What does it cost to align the spins of Kr¹²⁺?

Kr¹²⁺ (chromium-like krypton) has 24 electrons and a fixed nucleus, with H = Σᵢ(−½∇ᵢ² − 36/rᵢ) + W (continuum, nonrelativistic, atomic units), where W sums 1/rᵢⱼ over 276 pairs. Bound the lowest energy E(S) at total spin S = 0, 2, 4, 5, 7, 9, 11 and 12, and compare it with the ground state's, E₀.

Bounds, including those on the percentage cost of full polarization, are rounded outwards (lower ones down, upper ones up). Gaps and percentages come from the printed numbers.

The Hartree–Fock determinant [Ar] 3d⁶ ⁵D gives E₀ ≤ −2691.4. A multiplet of spin S or more has a component with 12 + S electrons up and 12 − S down, which fill levels separately. Without W, shell n holds n² of each at −648/n²:

S | up, by shell | down, by shell | Σ 1/(2n²) | E(S) ≥
0 | 1 + 4 + 7 | 1 + 4 + 7 | 25/9 | −3600.0
2 | 1 + 4 + 9 | 1 + 4 + 5 | 25/9 | −3600.0
4 | 1 + 4 + 9 + 2 | 1 + 4 + 3 | 131/48 | −3537.0
5 | 1 + 4 + 9 + 3 | 1 + 4 + 2 | 779/288 | −3505.5
7 | 1 + 4 + 9 + 5 | 1 + 4 | 85/32 | −3442.5
9 | 1 + 4 + 9 + 7 | 1 + 2 | 79/32 | −3199.5
11 | 1 + 4 + 9 + 9 | 1 | 73/32 | −2956.5
12 | 1 + 4 + 9 + 10 | 0 | 29/16 | −2349.0

This already excludes S = 12 for the ground state. Smearing the 24 electrons to Gaussians of width s lowers their repulsion, and their difference from a screening charge (charges q shaped like exp(−r²/a²)) has a positive Coulomb energy. Dropping that square gives Onsager's inequality W ≥ Σᵢu(rᵢ) − D, with u(r) = maxₛ[Σq erf(r/√(a² + s²))/r − 1/(√(2π)s)] and D = ΣΣqq′/√(π(a² + a′²)). That leaves independent electrons, whose lowest levels we add up. In −½∇² − 36/r + u with no condition on the spin, (q, a) = (1.7, 0.042), (5.6, 0.12), (8.1, 0.31), (8.5, 0.53) gives D ≤ 814.70 and, per electron, the lower bounds 1s² −534.68, 2s² −82.60, 2p⁶ −76.82, 3s² −21.93, 3p⁶ −19.75, 3d⁶ −15.78, so E₀ ≥ −1952.52 − 814.70 ≥ −2767.3.

Refitting the screening for each S, and taking a determinant of that spin, brackets each excitation energy:

S | determinant | E(S) ≤ | E(S) ≥ | E(S) − E₀
0 | [Ar] 3d⁶ | −2691.0 | −2767.3 | 0 to 76.3
2 | [Ar] 3d⁶ | −2691.4 | −2767.3 | 0 to 75.9
4 | [Ne] 3s² 3p⁵ 3d⁵ 4s 4p | −2675.6 | −2748.8 | 0 to 91.7
5 | [Ne] 3s² 3p⁴ 3d⁵ 4s 4p² | −2664.9 | −2736.6 | 0 to 102.4
7 | [Ne] 3s 3p³ 3d⁵ 4s 4p³ 4d | −2639.6 | −2707.4 | 0 to 127.7
9 | 1s² 2s² 2p⁴ 3s 3p³ 3d⁵ 4s 4p³ 4d³ | −2496.5 | −2555.1 | 136.3 to 270.8
11 | 1s² 2s 2p³ 3s 3p³ 3d⁵ 4s 4p³ 4d⁵ | −2338.7 | −2386.8 | 304.6 to 428.6
12 | 1s 2s 2p³ 3s 3p³ 3d⁵ 4s 4p³ 4d⁵ 4f | −1792.7 | −1828.2 | 863.2 to 974.6

Here are the certificates for four of these rows. For S = 7, (q, a) = (1.8, 0.043), (6.3, 0.13), (9, 0.34), (6.8, 0.89) and D ≤ 731.91 (the unrounded sum of self-energies near 30.1, 122, 95.0, 20.7 and cross terms near 93.4, 53.3, 15.5, 176, 53.7, 72.5). For S = 9, (q, a) = (1.8, 0.043), (4.7, 0.13), (8.4, 0.32), (9, 0.86) and D ≤ 644.00 (the unrounded sum of self-energies near 30.1, 67.8, 88.0, 37.6 and cross terms near 69.7, 52.8, 21.2, 129, 54.9, 93.0). For S = 11, (q, a) = (1.7, 0.043), (3.2, 0.12), (8, 0.31), (11, 0.83) and D ≤ 570.29 (the unrounded sum of self-energies near 26.8, 34.0, 82.4, 58.2 and cross terms near 48.2, 49.0, 25.4, 86.9, 47.4, 112). For S = 12, (q, a) = (1.2, 0.058), (3.3, 0.14), (7.9, 0.32), (11.6, 0.82) and D ≤ 519.32 (the unrounded sum of self-energies near 9.90, 31.0, 77.8, 65.5 and cross terms near 29.5, 32.9, 19.1, 84.2, 51.9, 117). Lower bounds on the filled levels:

subshell | S = 7 | S = 9 | S = 11 | S = 12
1s | 1↑ 1↓ −539.79 | 1↑ 1↓ −549.76 | 1↑ 1↓ −559.07 | 1↑ −572.55
2s | 1↑ 1↓ −86.97 | 1↑ 1↓ −92.69 | 1↑ −98.19 | 1↑ −102.14
2p | 3↑ 3↓ −81.31 | 3↑ 1↓ −87.80 | 3↑ −93.99 | 3↑ −98.92
3s | 1↑ −24.79 | 1↑ −26.81 | 1↑ −28.76 | 1↑ −29.71
3p | 3↑ −22.68 | 3↑ −24.84 | 3↑ −26.97 | 3↑ −28.09
3d | 5↑ −18.92 | 5↑ −21.32 | 5↑ −23.77 | 5↑ −24.87
4s | 1↑ −10.25 | 1↑ −10.83 | 1↑ −11.37 | 1↑ −11.56
4p | 3↑ −9.44 | 3↑ −10.04 | 3↑ −10.61 | 3↑ −10.83
4d | 1↑ −8.08 | 3↑ −8.69 | 5↑ −9.28 | 5↑ −9.46
4f | empty | empty | empty | 1↑ −7.68

So E(7) ≥ −1975.46 − 731.91 ≥ −2707.4, E(9) ≥ −1911.05 − 644.00 ≥ −2555.1, E(11) ≥ −1816.42 − 570.29 ≥ −2386.8 and E(12) ≥ −1308.81 − 519.32 ≥ −1828.2. As −2555.1 > −2691.4, every ground state of Kr¹²⁺ has S ≤ 8. S = 7 is not excluded: its determinant is 51.8 above the best one, but its gap is 67.8. Between neighbouring rows the bounds prove E(7) < E(9), E(9) < E(11) and E(11) < E(12).

Each gap, split by evaluating the steps in the determinant, against its exchange energy X (uncertified):

S | gap | smearing loss | dropped square | the rest | X | gap/X
0 | 76.3 | 34.0 | 41.2 | 1.1 | 84.0 | 0.91
2 | 75.9 | 33.8 | 41.1 | 1.0 | 84.4 | 0.90
4 | 73.2 | 32.3 | 40.1 | 0.8 | 82.8 | 0.88
5 | 71.7 | 31.5 | 39.3 | 0.9 | 82.3 | 0.87
7 | 67.8 | 29.7 | 37.3 | 0.8 | 82.1 | 0.83
9 | 58.6 | 25.6 | 32.3 | 0.7 | 76.8 | 0.76
11 | 48.1 | 20.6 | 26.9 | 0.6 | 74.3 | 0.65
12 | 35.5 | 13.1 | 22.0 | 0.4 | 66.4 | 0.53

From S = 0 to 12 the antiparallel pairs, which no Fermi hole keeps apart, go from 144 to 0, and the smearing loss from 40% to 20% of X. Full polarization costs between 32.0% and 35.3% of the total binding energy.